# Ruling out fractional charges with products of consecutive integers: one N=N bond and two lone pairs of trans-diazene with its N2–N3–H4 angle at 180°

trans-diazene (H₂N₂, SMILES [H]/N=N/[H], with its heavy atoms numbered from the left), with its N2–N3–H4 angle set to 180°. It lies in the xy plane. Bond lengths in Å: N2–N3 1.24. We keep 8 electrons in 6 atom-centred combinations of RHF/def2-SVP orbitals, and freeze the other 8. They are 1 = sp(N2→N3), 2 = sp(N3→N2), 3 = sp(N2), 4 = pz(N2), 5 = pz(N3), 6 = p(N3). Only h_pp and the Coulomb integrals (pp|qq) are kept, with the mean field of the other repulsion integrals included in h.

H = Σ h_pq E_pq + ½ Σ (pq|rs) (E_pq E_rs − δ_qr E_ps), where E_pq = a†_p↑ a_q↑ + a†_p↓ a_q↓. It is defined by these rounded integrals, in millihartree, with h_pq = h_qp and (pq|rs) = (qp|rs) = (rs|pq). Any others are zero.
h11 = −4593, h22 = −4708, h33 = −4042, h44 = −4077, h55 = −3978, h66 = −3875
(11|11) = 981, (11|22) = 623, (11|33) = 658, (11|44) = 732, (11|55) = 456, (11|66) = 442, (22|22) = 996, (22|33) = 407, (22|44) = 465, (22|55) = 732, (22|66) = 699, (33|33) = 784, (33|44) = 645, (33|55) = 327, (33|66) = 322, (44|44) = 724, (44|55) = 375, (44|66) = 358, (55|55) = 719, (55|66) = 624, (66|66) = 670

Proved bounds with decimals are rounded down, and the gaps between bounds come from the printed numbers. Means, estimates and other approximate numbers below are rounded one at a time, so a list of them can miss its exact total in the last digit, and one that shows as zero may just be small. The bounds and gains that are used to compare choices come from unrounded coefficients, so a proof with rounded ones can differ from them. Choices that are combined are tuned again together, so their gains do not simply add.

With no hopping, H depends only on the occupations n_p, which are 0, 1 or 2 and add up to 8:
H = Σ h_pp n_p + ½ Σ (pp|pp) n_p (n_p − 1) + Σ_{p<q} (pp|qq) n_p n_q.
Its lowest value E belongs to the best way of assigning whole electrons to the atoms' orbitals. Finding that is hard in general, and a lower bound that is to stay tight as a real molecule's bonds are pulled apart has to solve a problem of this type. The aim is to prove which assignment is best without listing them all.

## Letting the occupations be any real numbers

Eliminate n6 with the total, and complete the square in each of the others. The weights are all positive, and the constant that is left gives E ≥ −18775.4. All the squares vanish when every orbital has the same potential, as in electronegativity equalization, which happens at
n ≈ (0.70, 1.33, 2.27, 1.01, 1.20, 1.49).

## A good assignment

Rounding these so as to keep their total gives the occupations 112112, with the energy −18745. Now try moving one electron at a time.
From 112112, the best moves change the energy by 75 for 1 → 4, 101 for 5 → 2, 59 for 6 → 2 and 20 for 6 → 5. None of them lowers it, so E ≤ −18745.

## Using that they are integers

Any sum q of occupations, with signs, is an integer, so (q − k)(q − k − 1) ≥ 0 for every integer k. Products of any two of the n_p and 2 − n_p are nonnegative too. We may subtract positive multiples of these from H, so long as its quadratic part stays positive, and complete the squares again. A product can help only if it is negative where the bound is now reached. And if the proof is to be exact, the product must be zero for the best assignment.

So in each round we use the unrounded occupations to evaluate (q − k)(q − k − 1) for every short sum q, with the k that makes it lowest, and every product of two of the n_p and 2 − n_p. Each table below has up to ten of the negative ones, picked to favour those that are short, strongly negative, and zero for our assignment. Rounding their tuned multiples can make the quadratic part negative, so we try five choices of safety margin and number of decimals, and keep the first whose bound rounds up to the highest integer.

## Round 1

With sums of up to four occupations, there are 302 products to choose from.

| product | its value there | gain, if it alone is added (computed) |
| --- | --- | --- |
| (n2 − 1)(n2 − 2) | −0.22 | 11 |
| (n3 − 2)(n3 − 3) | −0.20 | 8 |
| (n5 − 1)(n5 − 2) | −0.16 | 2 |
| (n6 − 1)(n6 − 2) | −0.25 | 14 |
| n1 (n1 − 1) | −0.21 | 9 |
| n3 (2 − n3) | −0.61 | 8 |
| (n2 + n3 − 3)(n2 + n3 − 4) | −0.24 | 8 |
| (n2 + n5 − 2)(n2 + n5 − 3) | −0.25 | 13 |
| (n3 + n5 − 3)(n3 + n5 − 4) | −0.25 | 8 |
| (n4 + n6 − 2)(n4 + n6 − 3) | −0.25 | 7 |

Each of these is zero for 112112.

Tuning all the multiples together, and leaving out those that add little, subtract
24(n2 − 1)(n2 − 2) + 49(n3 − 2)(n3 − 3) + 34(n6 − 1)(n6 − 2) + 45 n1 (n1 − 1) + 16(n2 + n5 − 2)(n2 + n5 − 3)
Completing the squares exactly then gives E ≥ −18745.1.

## Result

Every assignment has an integer energy, so the bound can be rounded up. That proves that E = −18745 exactly for this Hamiltonian, and that no assignment is better than 112112. Letting the occupations be any real numbers made the first bound too low by about 30 millihartree.

# The same method for two C–F σ bonds and four lone pairs of 1,1-difluoroethane with its C2–F4 bond stretched to 2.30 Å

1,1-difluoroethane (C₂H₄F₂, SMILES CC(F)F, with its heavy atoms numbered from the left), with its C2–F4 bond stretched from 1.36 to 2.30 Å. Bond lengths in Å: C2–F3 1.36. We keep 12 electrons in 8 atom-centred combinations of RHF/6-31G orbitals, and freeze the other 22. They are 1 = sp(C2→F3), 2 = sp(F3→C2), 3 = p(F3), 4 = p′(F3), 5 = p(F4), 6 = p′(F4), 7 = p(C2→F4), 8 = p(F4→C2). Only h_pp and the Coulomb integrals (pp|qq) are kept, with the mean field of the other repulsion integrals included in h.

H = Σ h_pq E_pq + ½ Σ (pq|rs) (E_pq E_rs − δ_qr E_ps), where E_pq = a†_p↑ a_q↑ + a†_p↓ a_q↓. It is defined by these rounded integrals, in units of 5 millihartree, with h_pq = h_qp and (pq|rs) = (qp|rs) = (rs|pq). Any others are zero.
h11 = −866, h22 = −1306, h33 = −1176, h44 = −1168, h55 = −1089, h66 = −1090, h77 = −790, h88 = −1100
(11|11) = 149, (11|22) = 107, (11|33) = 87, (11|44) = 87, (11|55) = 44, (11|66) = 44, (11|77) = 118, (11|88) = 48, (22|22) = 230, (22|33) = 178, (22|44) = 177, (22|55) = 37, (22|66) = 37, (22|77) = 77, (22|88) = 40, (33|33) = 185, (33|44) = 165, (33|55) = 35, (33|66) = 36, (33|77) = 67, (33|88) = 38, (44|44) = 181, (44|55) = 35, (44|66) = 35, (44|77) = 66, (44|88) = 37, (55|55) = 178, (55|66) = 160, (55|77) = 52, (55|88) = 157, (66|66) = 178, (66|77) = 52, (66|88) = 157, (77|77) = 128, (77|88) = 58, (88|88) = 174

With no hopping, H depends only on the occupations n_p, which are 0, 1 or 2 and add up to 12:
H = Σ h_pp n_p + ½ Σ (pp|pp) n_p (n_p − 1) + Σ_{p<q} (pp|qq) n_p n_q.
Its lowest value E belongs to the best way of assigning whole electrons to the atoms' orbitals.

## Letting the occupations be any real numbers

Eliminate n8 with the total, and complete the square in each of the others. The weights are all positive, and the constant that is left gives E ≥ −7510.52. All the squares vanish when every orbital has the same potential, as in electronegativity equalization, which happens at
n ≈ (0.28, 2.30, 1.48, 1.65, 1.80, 1.78, 0.86, 1.84).

## A good assignment

Rounding these so as to keep their total gives the occupations 02122212, with the energy −7462. Now try moving one electron at a time.
From 02122212, the best moves change the energy by −9 for 5 → 3, −10 for 6 → 3, −6 for 7 → 1 and −10 for 8 → 3. Take 6 → 3.
From 02222112, the best moves change the energy by 11 for 3 → 1, 10 for 3 → 6, 1 for 5 → 6 and 0 for 8 → 6. None of them lowers it, so E ≤ −7472.

## Round 1

With sums of up to four occupations, there are 968 products to choose from.

| product | its value there | gain, if it alone is added (computed) |
| --- | --- | --- |
| (n2 − 2)(n2 − 3) | −0.21 | 2.1 |
| (n3 − 1)(n3 − 2) | −0.25 | 3.5 |
| (n4 − 1)(n4 − 2) | −0.23 | 1.7 |
| (n5 − 1)(n5 − 2) | −0.16 | 0.5 |
| (n6 − 1)(n6 − 2) | −0.17 | 0.7 |
| (n8 − 1)(n8 − 2) | −0.14 | 0.4 |
| n1 (n1 − 1) | −0.20 | 1.3 |
| n2 (2 − n2) | −0.70 | 2.1 |
| n8 (2 − n2) | −0.56 | 2.1 |
| (n4 + n8 − 3)(n4 + n8 − 4) | −0.25 | 1.7 |

Each of these is zero for 02222112.

Tuning all the multiples together, and leaving out those that add little, subtract
12(n3 − 1)(n3 − 2) + 8(n5 − 1)(n5 − 2) + 9(n6 − 1)(n6 − 2) + 8(n8 − 1)(n8 − 2) + 12 n1 (n1 − 1) + 6 n2 (2 − n2)
Completing the squares exactly then gives E ≥ −7499.92.

## Round 2

With the best multiples the quadratic part becomes flat in some directions, so the bound is now reached on a whole line or plane, and what matters is a product's mean over a distribution there. The distribution that the products so far can't rule out has means and variances of about
(0.00, 2.00, 2.00, 1.52, 1.90, 1.56, 1.06, 1.96) and (0.00, 0.00, 0.00, 0.00, 0.09, 0.25, 0.00, 0.04).

| product | its mean there | gain, if it alone is added (computed) |
| --- | --- | --- |
| (n4 − 1)(n4 − 2) | −0.25 | 1.1 |
| (n1 + n4 − 1)(n1 + n4 − 2) | −0.25 | 0.6 |
| (n1 − n4 + 2)(n1 − n4 + 1) | −0.24 | 0.4 |
| (n2 + n4 − 3)(n2 + n4 − 4) | −0.25 | 0.8 |
| (n2 − n4)(n2 − n4 − 1) | −0.25 | 1.2 |
| (n3 + n4 − 3)(n3 + n4 − 4) | −0.25 | 4.5 |
| (n4 + n7 − 2)(n4 + n7 − 3) | −0.24 | 0.4 |
| (n4 + n8 − 3)(n4 + n8 − 4) | −0.22 | 0.2 |
| (n4 − n7)(n4 − n7 − 1) | −0.25 | 0.7 |
| (n5 + n6 − 3)(n5 + n6 − 4) | −0.21 | 0.3 |

Each of these is zero for 02222112.

Tuning all the multiples together, and leaving out those that add little, subtract in all
8(n5 − 1)(n5 − 2) + 9(n6 − 1)(n6 − 2) + 8(n8 − 1)(n8 − 2) + 13 n1 (n1 − 1) + 10 n2 (2 − n2) + 24(n3 + n4 − 3)(n3 + n4 − 4)
Completing the squares exactly then gives E ≥ −7496.25.

## Round 3

With the best multiples the quadratic part becomes flat in some directions, so the bound is now reached on a whole line or plane, and what matters is a product's mean over a distribution there. The distribution that the products so far can't rule out has means and variances of about
(0.01, 1.94, 1.67, 1.87, 1.90, 1.55, 1.07, 1.98) and (0.01, 0.11, 0.06, 0.07, 0.09, 0.25, 0.00, 0.02).

| product | its mean there | gain, if it alone is added (computed) |
| --- | --- | --- |
| (n3 − 1)(n3 − 2) | −0.16 | 0.7 |
| (n1 + n3 − 1)(n1 + n3 − 2) | −0.20 | 0.3 |
| (n2 + n3 − 3)(n2 + n3 − 4) | −0.23 | 1.9 |
| (n2 − n6)(n2 − n6 − 1) | −0.21 | 0.1 |
| (n3 − n7)(n3 − n7 − 1) | −0.18 | 0.2 |
| (n3 − n8 + 1)(n3 − n8) | −0.20 | 0.2 |
| (n4 + n6 − 3)(n4 + n6 − 4) | −0.19 | 0.1 |
| (n5 + n6 − 3)(n5 + n6 − 4) | −0.21 | 0.3 |
| (n2 + n3 + n8 − 5)(n2 + n3 + n8 − 6) | −0.24 | 0.4 |
| (n5 + n6 + n8 − 5)(n5 + n6 + n8 − 6) | −0.24 | 13.0 |

Each of these is zero for 02222112.

Tuning all the multiples together, and leaving out those that add little, subtract in all
8.3(n5 − 1)(n5 − 2) + 9.4(n6 − 1)(n6 − 2) + 8.1(n8 − 1)(n8 − 2) + 8.4 n1 (n1 − 1) + 8.4 n2 (2 − n2) + 20.2(n3 + n4 − 3)(n3 + n4 − 4) + 10.2(n2 + n3 − 3)(n2 + n3 − 4) + 62.1(n5 + n6 + n8 − 5)(n5 + n6 + n8 − 6)
Completing the squares exactly then gives E ≥ −7481.37.

## Round 4

With the best multiples the quadratic part becomes flat in some directions, so the bound is now reached on a whole line or plane, and what matters is a product's mean over a distribution there. The distribution that the products so far can't rule out has means and variances of about
(0.00, 1.95, 1.98, 1.70, 1.98, 1.93, 1.33, 1.12) and (0.00, 0.11, 0.00, 0.16, 0.02, 0.06, 0.02, 0.11).

| product | its mean there | gain, if it alone is added (computed) |
| --- | --- | --- |
| (n7 − 1)(n7 − 2) | −0.20 | 0.5 |
| (n1 + n7 − 1)(n1 + n7 − 2) | −0.22 | 2.4 |
| (n1 − n7 + 2)(n1 − n7 + 1) | −0.18 | 0.1 |
| (n2 + n4 − 3)(n2 + n4 − 4) | −0.22 | 0.9 |
| (n2 + n7 − 3)(n2 + n7 − 4) | −0.16 | 0.2 |
| (n3 + n7 − 3)(n3 + n7 − 4) | −0.18 | 0.2 |
| (n3 − n7)(n3 − n7 − 1) | −0.22 | 0.6 |
| (n5 + n7 − 3)(n5 + n7 − 4) | −0.21 | 0.0 |
| (n6 − n7)(n6 − n7 − 1) | −0.22 | 0.2 |
| (n7 + n8 − 2)(n7 + n8 − 3) | −0.21 | 0.2 |

Each of these is zero for 02222112.

Tuning all the multiples together, and leaving out those that add little, subtract in all
8(n5 − 1)(n5 − 2) + 9(n6 − 1)(n6 − 2) + 7(n8 − 1)(n8 − 2) + 7 n1 (n1 − 1) + 9 n2 (2 − n2) + 18(n3 + n4 − 3)(n3 + n4 − 4) + 10(n2 + n3 − 3)(n2 + n3 − 4) + 67(n5 + n6 + n8 − 5)(n5 + n6 + n8 − 6) + 14(n1 + n7 − 1)(n1 + n7 − 2) + 5(n2 + n4 − 3)(n2 + n4 − 4)
Completing the squares exactly then gives E ≥ −7478.59.

Before leaving any out or rounding, this round's tuning reached about −7477.62 (computed, not proved). We allow at most four rounds, so we stop here.

## Result

Every assignment has an integer energy, so the bound can be rounded up. That proves that −7478 ≤ E ≤ −7472 for this Hamiltonian, which leaves open whether 02222112 is the best assignment.

# The same method for 12 electrons in 10 orbitals of hydrazine

Hydrazine (H₄N₂, SMILES NN, with its heavy atoms numbered from the left). Bond lengths in Å: N1–N2 1.43; N1–H3, N1–H4, N2–H5 1.02. We keep 12 electrons in 10 atom-centred combinations of RHF/cc-pVDZ orbitals, and freeze the other 6. They are 1 = sp(N1→N2), 2 = sp(N2→N1), 3 = sp(N1→H3), 4 = s(H3), 5 = sp(N1→H4), 6 = s(H4), 7 = sp(N2→H5), 8 = s(H5), 9 = sp(N1), 10 = sp(N2). Only h_pp and the Coulomb integrals (pp|qq) are kept, with the mean field of the other repulsion integrals included in h.

H = Σ h_pq E_pq + ½ Σ (pq|rs) (E_pq E_rs − δ_qr E_ps), where E_pq = a†_p↑ a_q↑ + a†_p↓ a_q↓. It is defined by these rounded integrals, in millihartree, with h_pq = h_qp and (pq|rs) = (qp|rs) = (rs|pq). Any others are zero.
h1,1 = −6315, h2,2 = −5782, h3,3 = −6106, h4,4 = −3928, h5,5 = −6118, h6,6 = −3960, h7,7 = −5465, h8,8 = −3708, h9,9 = −5604, h10,10 = −5050
(1,1|1,1) = 904, (1,1|2,2) = 527, (1,1|3,3) = 746, (1,1|4,4) = 400, (1,1|5,5) = 745, (1,1|6,6) = 402, (1,1|7,7) = 399, (1,1|8,8) = 278, (1,1|9,9) = 654, (1,1|10,10) = 378, (2,2|2,2) = 902, (2,2|3,3) = 396, (2,2|4,4) = 270, (2,2|5,5) = 398, (2,2|6,6) = 278, (2,2|7,7) = 744, (2,2|8,8) = 402, (2,2|9,9) = 377, (2,2|10,10) = 655, (3,3|3,3) = 952, (3,3|4,4) = 529, (3,3|5,5) = 747, (3,3|6,6) = 401, (3,3|7,7) = 317, (3,3|8,8) = 243, (3,3|9,9) = 657, (3,3|10,10) = 302, (4,4|4,4) = 785, (4,4|5,5) = 400, (4,4|6,6) = 280, (4,4|7,7) = 236, (4,4|8,8) = 200, (4,4|9,9) = 380, (4,4|10,10) = 222, (5,5|5,5) = 952, (5,5|6,6) = 532, (5,5|7,7) = 313, (5,5|8,8) = 232, (5,5|9,9) = 657, (5,5|10,10) = 313, (6,6|6,6) = 788, (6,6|7,7) = 232, (6,6|8,8) = 176, (6,6|9,9) = 381, (6,6|10,10) = 249, (7,7|7,7) = 951, (7,7|8,8) = 532, (7,7|9,9) = 313, (7,7|10,10) = 660, (8,8|8,8) = 788, (8,8|9,9) = 250, (8,8|10,10) = 383, (9,9|9,9) = 730, (9,9|10,10) = 299, (10,10|10,10) = 736

With no hopping, H depends only on the occupations n_p, which are 0, 1 or 2 and add up to 12:
H = Σ h_pp n_p + ½ Σ (pp|pp) n_p (n_p − 1) + Σ_{p<q} (pp|qq) n_p n_q.
Its lowest value E belongs to the best way of assigning whole electrons to the atoms' orbitals.

## Letting the occupations be any real numbers

Eliminate n10 with the total, and complete the square in each of the others. The weights are all positive, and the constant that is left gives E ≥ −35180.2. All the squares vanish when every orbital has the same potential, as in electronegativity equalization, which happens at
n ≈ (0.91, 1.01, 1.38, 0.68, 1.41, 0.64, 1.45, 0.63, 1.97, 1.94).

## A good assignment

Rounding these so as to keep their total gives the occupations 1111111122, with the energy −35011. Now try moving one electron at a time.
From 1111111122, the best moves change the energy by 23 for 4 → 3, 8 for 6 → 5, 52 for 8 → 7 and 91 for 9 → 5. None of them lowers it, so E ≤ −35011.

## Round 1

With sums of up to four occupations, there are 2450 products to choose from.

| product | its value there | gain, if it alone is added (computed) |
| --- | --- | --- |
| (n3 − 1)(n3 − 2) | −0.23 | 16 |
| (n5 − 1)(n5 − 2) | −0.24 | 18 |
| (n7 − 1)(n7 − 2) | −0.25 | 23 |
| n4 (n4 − 1) | −0.22 | 27 |
| n6 (n6 − 1) | −0.23 | 34 |
| n8 (n8 − 1) | −0.23 | 36 |
| (n1 + n6 − 1)(n1 + n6 − 2) | −0.25 | 13 |
| (n1 + n8 − 1)(n1 + n8 − 2) | −0.25 | 15 |
| (n2 + n7 − 2)(n2 + n7 − 3) | −0.25 | 21 |
| (n8 + n10 − 2)(n8 + n10 − 3) | −0.25 | 16 |

Each of these is zero for 1111111122.

Tuning all the multiples together, and leaving out those that add little, subtract
36.2(n3 − 1)(n3 − 2) + 43.1(n5 − 1)(n5 − 2) + 175.6 n4 (n4 − 1) + 192.8 n6 (n6 − 1) + 199.3 n8 (n8 − 1) + 56.5(n2 + n7 − 2)(n2 + n7 − 3)
Completing the squares exactly then gives E ≥ −35036.9.

## Round 2

With the best multiples the quadratic part becomes flat in some directions, so the bound is now reached on a whole line or plane, and what matters is a product's mean over a distribution there. The distribution that the products so far can't rule out has means and variances of about
(1.09, 0.89, 1.17, 0.86, 1.31, 0.71, 1.12, 1.00, 1.86, 2.01) and (0.00, 0.00, 0.14, 0.12, 0.21, 0.21, 0.00, 0.00, 0.00, 0.00).

| product | its mean there | gain, if it alone is added (computed) |
| --- | --- | --- |
| (n7 − 1)(n7 − 2) | −0.10 | 2 |
| (n9 − 1)(n9 − 2) | −0.12 | 2 |
| n2 (n2 − 1) | −0.10 | 2 |
| (n2 + n9 − 2)(n2 + n9 − 3) | −0.19 | 3 |
| (n3 + n5 − 2)(n3 + n5 − 3) | −0.24 | 7 |
| (n3 − n6)(n3 − n6 − 1) | −0.24 | 7 |
| (n4 + n6 − 1)(n4 + n6 − 2) | −0.24 | 6 |
| (n4 − n5 + 1)(n4 − n5) | −0.24 | 6 |
| (n7 − n9 + 1)(n7 − n9) | −0.19 | 4 |
| (n4 + n6 + n10 − 3)(n4 + n6 + n10 − 4) | −0.24 | 7 |

Each of these is zero for 1111111122.

Tuning all the multiples together, and leaving out those that add little, subtract in all
32.8(n3 − 1)(n3 − 2) + 55.9(n5 − 1)(n5 − 2) + 179.5 n4 (n4 − 1) + 173.6 n6 (n6 − 1) + 197.9 n8 (n8 − 1) + 65.6(n2 + n7 − 2)(n2 + n7 − 3) + 23.2(n2 + n9 − 2)(n2 + n9 − 3) + 23.1(n3 − n6)(n3 − n6 − 1) + 19.7(n4 + n6 + n10 − 3)(n4 + n6 + n10 − 4)
Completing the squares exactly then gives E ≥ −35024.4.

## Round 3

With the best multiples the quadratic part becomes flat in some directions, so the bound is now reached on a whole line or plane, and what matters is a product's mean over a distribution there. The distribution that the products so far can't rule out has means and variances of about
(1.08, 0.95, 1.00, 1.00, 1.30, 0.69, 1.13, 0.88, 1.99, 1.99) and (0.03, 0.03, 0.00, 0.00, 0.21, 0.22, 0.04, 0.11, 0.01, 0.02).

| product | its mean there | gain, if it alone is added (computed) |
| --- | --- | --- |
| (n5 + n7 − 2)(n5 + n7 − 3) | −0.17 | 0 |
| (n5 − n8)(n5 − n8 − 1) | −0.22 | 1 |
| (n6 + n8 − 1)(n6 + n8 − 2) | −0.22 | 1 |
| (n1 + n5 + n7 − 3)(n1 + n5 + n7 − 4) | −0.24 | 1 |
| (n1 + n5 − n8 − 1)(n1 + n5 − n8 − 2) | −0.25 | 1 |
| (n1 + n7 − n6 − 1)(n1 + n7 − n6 − 2) | −0.24 | 2 |
| (n2 + n6 + n8 − 2)(n2 + n6 + n8 − 3) | −0.24 | 1 |
| (n2 + n8 − n5)(n2 + n8 − n5 − 1) | −0.23 | 1 |
| (n3 + n6 + n8 − 2)(n3 + n6 + n8 − 3) | −0.22 | 0 |
| (n4 + n6 + n8 − 2)(n4 + n6 + n8 − 3) | −0.22 | 4 |

Each of these is zero for 1111111122.

Tuning all the multiples together, and leaving out those that add little, subtract in all
34.9(n3 − 1)(n3 − 2) + 57.3(n5 − 1)(n5 − 2) + 176.8 n4 (n4 − 1) + 168.8 n6 (n6 − 1) + 200.6 n8 (n8 − 1) + 59.9(n2 + n7 − 2)(n2 + n7 − 3) + 19(n2 + n9 − 2)(n2 + n9 − 3) + 27.5(n3 − n6)(n3 − n6 − 1) + 9.4(n4 + n6 + n10 − 3)(n4 + n6 + n10 − 4) + 27.5(n4 + n6 + n8 − 2)(n4 + n6 + n8 − 3)
Completing the squares exactly then gives E ≥ −35020.4.

## Round 4

With the best multiples the quadratic part becomes flat in some directions, so the bound is now reached on a whole line or plane, and what matters is a product's mean over a distribution there. The distribution that the products so far can't rule out has means and variances of about
(1.01, 0.99, 1.00, 1.00, 1.50, 0.50, 1.09, 1.00, 1.95, 1.97) and (0.07, 0.03, 0.00, 0.00, 0.25, 0.25, 0.01, 0.00, 0.00, 0.00).

| product | its mean there | gain, if it alone is added (computed) |
| --- | --- | --- |
| (n7 − 1)(n7 − 2) | −0.07 | 1 |
| (n1 + n5 − 2)(n1 + n5 − 3) | −0.20 | 2 |
| (n1 − n6)(n1 − n6 − 1) | −0.20 | 3 |
| (n2 + n6 − 1)(n2 + n6 − 2) | −0.15 | 1 |
| (n1 + n5 + n10 − 4)(n1 + n5 + n10 − 5) | −0.22 | 1 |
| (n1 + n5 + n8 − 3)(n1 + n5 + n8 − 4) | −0.22 | 1 |
| (n1 + n5 − n2 − 1)(n1 + n5 − n2 − 2) | −0.25 | 1 |
| (n1 + n5 − n4 − 1)(n1 + n5 − n4 − 2) | −0.22 | 4 |
| (n1 + n5 − n7 − 1)(n1 + n5 − n7 − 2) | −0.22 | 1 |
| (n1 − n2 − n6 + 1)(n1 − n2 − n6) | −0.25 | 2 |

Each of these is zero for 1111111122.

Tuning all the multiples together, and leaving out those that add little, subtract in all
34.5(n3 − 1)(n3 − 2) + 52.8(n5 − 1)(n5 − 2) + 174.7 n4 (n4 − 1) + 151.5 n6 (n6 − 1) + 185.1 n8 (n8 − 1) + 50.6(n2 + n7 − 2)(n2 + n7 − 3) + 13(n2 + n9 − 2)(n2 + n9 − 3) + 23.9(n3 − n6)(n3 − n6 − 1) + 12.6(n4 + n6 + n10 − 3)(n4 + n6 + n10 − 4) + 35.2(n4 + n6 + n8 − 2)(n4 + n6 + n8 − 3) + 27.5(n7 − 1)(n7 − 2) + 20.6(n1 − n6)(n1 − n6 − 1) + 14.7(n1 + n5 − n4 − 1)(n1 + n5 − n4 − 2)
Completing the squares exactly then gives E ≥ −35014.8.

Before leaving any out or rounding, this round's tuning reached about −35014.5 (computed, not proved). We allow at most four rounds, so we stop here.

## Result

Every assignment has an integer energy, so the bound can be rounded up. That proves that −35014 ≤ E ≤ −35011 for this Hamiltonian, which leaves open whether 1111111122 is the best assignment.